Delsarte–Yudin and Cohn–Woo three-point bounds for 12 axes on ℝP⁹ with the long-range repulsion −r

N = 12 undirected axes in ℝ¹⁰ act as classical particles. Two at an angle θ have the distance r = sin θ. The energy E sums −r over all 66 pairs, and E₀ is its minimum.

Bounds are rounded outwards (lower ones down, upper ones up). The percentages that pairs and triples leave or close come from the printed bounds.

With t = cos²θ, a pair has f(t) = −(1 − t)^(1/2). The zonal polynomials of ℝP⁹ are P₁ = (10t − 1)/9, P₂ = (56t² − 24t + 1)/33, P₃ = (1344t³ − 1120t² + 210t − 5)/429, P₄ = (8448t⁴ − 10752t³ + 4032t² − 448t + 7)/1287, … By the addition theorem, each structure factor S_k = 1 + (1/6) Σ_pairs P_k(t) is a sum of squares. For h = Σ c_k P_k,
E = 72 c₀ − 6 h(1) + Σ_pairs (f − h) + 6 Σ_(k≥1) c_k S_k,
so E₀ ≥ 72 c₀ − 6 h(1) if h ≤ f and c₁, c₂, … ≥ 0.

Where should h touch f? The uniform moments are ⟨t^j⟩ = 1/10, 1/40, … If S₁ to S_m vanished, a particle's 11 partners would have Σ t^j = 12⟨t^j⟩ − 1 = 1/5, −7/10, … up to j = m. Rule m, the Gauss or Radau quadrature for these sums, puts w partners at each root t of a polynomial. As f's derivatives are nonnegative, its Hermite interpolant there is an h ≤ f. Each has c_k ≥ 0, and proves E₀ ≥ 6 Σ w f. The last column is the rule's own 1 + Σ w P_(m+1)(t), which no real configuration can make negative. All entries are calculated from the unrounded t and w.
m | polynomial | t (w) | f(t) | lower bound | S_(m+1)
1 | 55t − 1 | 0.018 (11) | −0.9909 | −65.39725 | 1.2
At m = 2, the rule has a root outside (0, 1). Rule 1 has S₃ = 0.96, S₄ = 1.0, S₅ = 1.0, S₆ = 0.99, S₇ = 1.0, and nothing negative up to k = 12, so by duality those degrees add nothing.

The tangent at t = 0.02 is, to 7 decimals,
h = −0.9899495 + 0.5050763(t − 0.02)
= −1.000051 + 0.5050763t
= −0.9495434 + 0.4545686 P₁.
Here f − h = (t − 0.02)² f⁽²⁾(ξ)/2 ≥ 0, h(1) = −0.494975 and E₀ ≥ −65.3973.

Rule 1 needs equiangular axes with Σ_z (x·z)(z·y) = (6/5) x·y. Among the 10 triangles on a pair, positive minus negative products of cosines would number (−4/5)/√t = −5.933, so 2.0335 would be positive, which isn't an integer. About one particle, each of its partners would see others at azimuthal cosines 0.119 (×2.034), −0.156 (×7.966), so (from the unrounded values) their structure factors on S⁸ would start 0, 0, 1.34, 1.2, 0.85, 0.96.

For three distinct particles x, y, z let u = x·y, v = x·z, p = y·z − uv and q = (1 − u²)(1 − v²). The zonal polynomials of the azimuths about x become Q₀ = 1, Q₁ = p, Q₂ = (9p² − q)/8, Q₃ = (11p³ − 3pq)/8, Q₄ = (143p⁴ − 66p²q + 3q²)/80, Q₅ = (39p⁵ − 26p³q + 3pq²)/16, … Averaged over triples, for i, j of the parity of k, M_k[i, j] = 10⟨u^i v^j Q_k⟩ + ⟨u^(i+j) (1 − u²)^k⟩ is positive semidefinite, by the same addition theorem, and the Gram determinant requires q ≥ p². A semidefinite program adds this up to total degree D, and interval arithmetic verifies its bound (D = 20 lost precision and is left out).
D | moments | nearest shells t (w) with w > 0.06, uncertified | lower bound | seconds
8 | 14 | 0.02 (11) | no gain | 0.1
12 | 33 | 0.02 (11) | no gain | 0.5
16 | 63 | 0.02 (11) | no gain | 0.7

The best of 1000 numerical descents has, numerically, the same distances around every particle. Its pairs lie at t = 0.010 (×48), 0.040 (×18), where f = −0.9949, −0.9800 (at the unrounded t). Its verified energy gives −65.39725 ≤ E₀ ≤ −65.39575. Random positions average −62.440, so the correlation energy (the amount that the upper bound saves) is 2.956. Pairs alone leave 0.051% of the correlation energy. Triples close 0% of that at D = 8, 0% at D = 12 and 0% at D = 16, leaving 0.051%.